LiH³⁺ at a bond length of 1 in a spheroidal cavity and in an electric field: a lower bound from the local energy, built term by term

An electron moves around two fixed nuclei on the z axis: A, of charge 3, at z = −0.5, and B, of charge 1, at z = 0.5. Its distances are a from A and b from B. An electric field of −15 is parallel to z. A hard wall confines it to a + b ≤ 4. E is the ground-state energy. In atomic units, without the constant Coulomb energy between A and B,
  H = −∇²/2 + V, with V = −3/a − 1/b − 15z.
A large variational calculation gives E ≈ −18.02876 (computed). The task is to prove a lower bound without a basis set.

Use the prolate spheroidal coordinates λ = a + b and μ = a − b, and let p = λ² − μ², so that 1 ≤ λ ≤ 4, −1 ≤ μ ≤ 1 and V = −8λ/p + 4μ/p − 15λμ/2. The lowest state is unique and has no nodes, so it is a function of λ and μ. With Δ = ∇²,
  |∇λ|² = 4(λ² − 1)/p, |∇μ|² = 4(1 − μ²)/p, ∇λ·∇μ = 0, Δλ = 8λ/p, Δμ = −8μ/p.

The local energy of φ = exp(−S) is
  W = Hφ/φ = V + ΔS/2 − |∇S|²/2.
For any state ψ of this form, integration by parts gives ⟨ψ|H − W|ψ⟩ = ∫|∇ψ − ψ∇φ/φ|²/2 ≥ 0, so E ≥ inf W (Barta's inequality). Here S must be finite inside the region. It may have cusps, but no kink across a surface, which would add a delta function to W. W is concave in the coefficients of S, so optimizing them is a convex problem with one constraint for each configuration, and only a few constraints are active. Adding a multiple of f to S changes W at the rate Δf/2 − ∇S·∇f. It can raise the best bound by at most its coefficient times the sum of these rates, weighted by the active constraints' Lagrange multipliers. Limits are for ε → 0⁺. Where W diverges, the constraint is that its leading coefficient is not negative, and the rates are those of that coefficient. The rates use the printed coefficients. Multipliers and optimized values are only computed. The multipliers add up to 1, apart from those where W diverges, and negligible ones are left out. “Proved” means that W ≥ the bound, with its denominators cleared, was verified rigorously for all configurations by Bernstein subdivision. Proved bounds are rounded down, and the gaps and their percentages come from the bounds and E as printed.

Start with S = αλ + βμ + γ ln(4 − λ), for which
  W = −2β²(1 − μ²)/p + 4(α − 2)λ/p + 4(1 − β)μ/p − 15λμ/2 − 4γλ/(p(4 − λ)) − 2γ(λ² − 1)/(p(4 − λ)²) − 2(α − γ/(4 − λ))²(λ² − 1)/p.
With γ = −0.09, β = 1 and α = 2, E ≥ −36.1 is proved, which leaves a gap of 18 to the computed E.
At the optimum, the active constraints are:
  (1) λ = 3.73, μ = 1 (on the axis, 1.4 from B): multiplier 1
  (2) λ = 1, μ = ε − 1 (at A): εW → 2α + 2β − 2γ/3 − 6, multiplier 2.1
  (3) λ = 1 + ε, μ = 1 (at B): εW → 2α − 2β − 2γ/3 − 2, multiplier 1.9
Constraint (1) lies on μ = 1, where
  W = −15λ/2 − 4γλ/((4 − λ)(λ² − 1)) − 2γ/(4 − λ)² + 4(1 − β)/(λ² − 1) + 4(α − 2)λ/(λ² − 1) − 2(α − γ/(4 − λ))².

Each new term comes from a scan of simple ones, with constants sized from the variational wave function. Every candidate in turn is added, with all the coefficients roughly optimized, and one is picked by how much of the gap it closes, with a penalty for a long Δf. The other candidates shown are sampled afterwards, favouring those that gain, but leaving out any that beat it or nearly tie. Pairs of the candidates shown are tried too, though some may be skipped. A pair is kept only if it looks clearly better than those tried that include the term picked and have no tiny coefficient. The search also tries dropping a term that it added earlier, or changing any constant in it. These tries are reported only when they are adopted.

Round 1. About 45 candidates are tried for a term δf, including these:
  f = λ/(1 + λ), Δf = 8/((1 + λ)²(λ² − μ²)).
  f = ln(7 − λ), Δf = (4(1 − λ²)/(7 − λ)² − 8λ/(7 − λ))/p.
  f = λμ², Δf = 8(λ − 2λμ²)/p.
  f = ln(5 − λ), Δf = (4(1 − λ²)/(5 − λ)² − 8λ/(5 − λ))/p.
  f = ln(λ), Δf = 4(1/λ² + 1)/p.
With all the coefficients optimized again:
  f | rates at (1), (2), (3) | weighted sum | best δ | bound
  λ/(1 + λ) | −0.40, 0.5, 0.5 | 1.6 | 20 | −24.0
  ln(7 − λ) | 2.3, −0.33, −0.33 | 0.98 | 23 | −26.8
  λμ² | −10, −2, −2 | −18 | −1.2 | −20.7
  ln(5 − λ) | 5.2, −0.5, −0.5 | 3.2 | 6.6 | −28.2
  ln(λ) | −2.3, 2, 2 | 5.7 | 5.3 | −24.0
Keep λμ², so that S = αλ + βμ + γ ln(4 − λ) + δλμ².
With δ = −1.2, γ = −0.99, β = 1.08 and α = 0.55, E ≥ −20.8 is proved, which leaves a gap of 2.8.
At the optimum, the active constraints are:
  (1) λ = 3.35, μ = 0.9 (1.2 from B): multiplier 0.8795
  (2) λ = 1, μ = −0.88 (between A and B, 0.060 from A): multiplier 0.12
  (3) λ = 3.97, μ = 0 (in the midplane): multiplier 0.0005
  (4) λ = 1 + ε, μ = 1 (at B): εW → 2α − 2β − 2γ/3 − 2δ − 2, multiplier 0.18
Constraint (2) lies on λ = 1, where
  W = 4δ − 15μ/2 + 4(3α − γ − 6)/(3(1 − μ²)) + 4(1 − β)μ/(1 − μ²) − 4δμ²/(1 − μ²) − 2(β + 2δμ)².

Round 2. About 40 candidates are tried for a term ηf, including these:
  f = ln(3 + λ²μ²), Δf = −8(λ²μ² − 3)/(3 + λ²μ²)².
  f = ln(30 + λ²), Δf = (8(3λ² − 1)/(30 + λ²) + 16(λ² − λ⁴)/(30 + λ²)²)/p.
  f = μ⁴/λ, Δf = 8(6μ²/λ − μ⁴/λ³ − 10μ⁴/λ)/p.
  f = μ²/λ², Δf = 8(1/λ² − 3μ²/λ⁴ − 2μ²/λ²)/p.
  f = μ², Δf = 8(1 − 3μ²)/p.
With all the coefficients optimized again:
  f | rates at (1), (2), (3), (4) | weighted sum | best η | bound
  ln(3 + λ²μ²) | −1.4, 6.6, 1.3, 0 | −0.44 | −3.3 | −20.11
  ln(30 + λ²) | −0.45, 1.1, −22, 0.13 | −0.25 | −3.4 | −20.40
  μ⁴/λ | 0.44, 0.23, 0, −10 | −1.4 | no gain (meaning under about 1% of what is left to gain)
  μ²/λ² | 0.23, −28, 0.016, −8 | −4.6 | −0.52 | −20.22
  μ² | 0.26, −0.99, 0.25, −4 | −0.61 | no gain
Keep ln(3 + λ²μ²), so that S = αλ + βμ + γ ln(4 − λ) + δλμ² + η ln(3 + λ²μ²).
With η = −3, δ = −0.5, γ = −0.86, β = 1.04 and α = 1.26, E ≥ −20.3 is proved, which leaves a gap of 2.3.
At the optimum, the active constraints are:
  (1) λ = 3.3, μ = 0.93 (1.2 from B): multiplier 0.87
  (2) λ = 1, μ = −0.89 (between A and B, 0.055 from A): multiplier 0.09
  (3) λ = 3.83, μ = 0.1 (1.9 from B): multiplier 0.04
  (4) λ = 1 + ε, μ = 1 (at B): εW → 2α − 2β − 2γ/3 − 2δ − 2, multiplier 0.19

Round 3. About 35 candidates are tried for a term ζf, including these:
  f = μ².
  f = μ³, Δf = 24(μ − 2μ³)/p.
  f = μ²/λ².
  f = 1/λ, Δf = −8/(λ³p).
With all the coefficients optimized again:
  f | rates at (1), (2), (3), (4) | weighted sum | best ζ | bound
  μ² | 0.058, −2.7, 0.38, −4 | −0.94 | no gain
  μ³ | 0.16, −1.7, 0.098, −6 | −1.1 | −0.14 | −20.02
  μ²/λ² | 0.16, −33, 0.034, −8 | −4.3 | −0.60 | −19.64
  1/λ | 0.23, −19, 1.6, −2 | −1.8 | −0.44 | −19.82
Keep μ²/λ², so that S = αλ + βμ + γ ln(4 − λ) + δλμ² + η ln(3 + λ²μ²) + ζμ²/λ².
With ζ = −0.6, η = −3.3, δ = −0.2, γ = −0.96, β = −0.4 and α = 0.78, E ≥ −19.67 is proved, which leaves a gap of 1.6.
At the optimum, the active constraints are:
  (1) λ = 3.2, μ = 0.984 (1.1 from B): multiplier 0.727
  (2) λ = 3.08, μ = 0.82 (1.1 from B): multiplier 0.26
  (3) λ = 3.93, μ = 0 (in the midplane): multiplier 0.009
  (4) λ = 1, μ = 0.6 (between A and B, 0.20 from B): multiplier 0.004
  (5) λ = 1, μ = ε − 1 (at A): εW → 2α + 2β − 2γ/3 − 2δ − 8ζ − 6, multiplier 0.013

Round 4. About 30 candidates are tried for a term κf, including these:
  f = ln(5 − λ).
  f = 1/λ.
  f = μ⁵, Δf = 40(2μ³ − 3μ⁵)/p.
  f = μ/λ², Δf = −24μ/(λ⁴p).
  f = μ³.
  f = ln(0.5 + λ − μ), Δf = (8(λ + μ)/(0.5 + λ − μ) + 4(μ² − λ²)/(0.5 + λ − μ)²)/p.
  f = λ³, Δf = 24(2λ³ − λ)/p.
With all the coefficients optimized again:
  f | rates at (1), (2), (3), (4), (5) | weighted sum | best κ | bound
  ln(5 − λ) | −0.85, −0.73, 48, −1.6, −0.5 | −0.39 | −1.9 | −19.15
  1/λ | 0.080, 0.090, 3.5, −6.3, −2 | 0.062 | no gain
  μ⁵ | −1.4, 2.3, 0, 13, 10 | −0.24 | no gain
  μ/λ² | 0.054, 0.15, 0.0067, −1.1, 6 | 0.15 | 0.42 | −19.58
  μ³ | −0.92, 1.7, 0, 14, 6 | −0.093 | no gain
  ln(0.5 + λ − μ) | 0.0087, −0.36, −12, −2.6, 0 | −0.21 | −1.5 | −19.38
  λ³ | 51, 47, −2400, 19, 6 | 28 | 0.018 | −19.27
Some of their pairs, including the one that looked best, as κf + νg:
  f | g | best κ, ν | bound
  ln(0.5 + λ − μ) | λ³ | −0.75, 0.017 | −19.17
  ln(5 − λ) | μ⁵ | −2.3, −0.097 | −19.07
  1/λ | λ³ | −3.3, 0.060 | −18.47
  ln(5 − λ) | 1/λ | −4.1, −1.6 | −18.61
Keep 1/λ and λ³, so that S = αλ + βμ + γ ln(4 − λ) + δλμ² + η ln(3 + λ²μ²) + ζμ²/λ² + κ/λ + νλ³.
With ν = 0.06, κ = −3.4, ζ = −0.4, η = −0.6, δ = −0.7, γ = −0.937, β = −0.95 and α = −2.01, E ≥ −18.49 is proved, which leaves a gap of 0.46.

So far, S = −2.01λ − 0.95μ − 0.937 ln(4 − λ) − 0.7λμ² − 0.6 ln(3 + λ²μ²) − 0.4μ²/λ² − 3.4/λ + 0.06λ³
gives E ≥ −18.49. The gap is 2.6% of the first one. Optimized, all the terms give −18.47, and leaving out one that was added earlier would give:
  without λμ²: −18.89
  without ln(3 + λ²μ²): −18.51
  without μ²/λ²: −18.52
  without 1/λ: −19.27

The search went further. Those steps are left out, as each gained little or was not proved, but they did lead to a better bound. The best one proved is E ≥ −18.41, which leaves a gap of 0.38, and comes from
  S = −2.18λ − 1.98μ − 0.946 ln(4 − λ) − 0.62λμ² − 0.5 ln(3 + λ²μ²) − 0.05μ²/λ² − 5/λ + 0.06λ³ + 1.7μ/λ².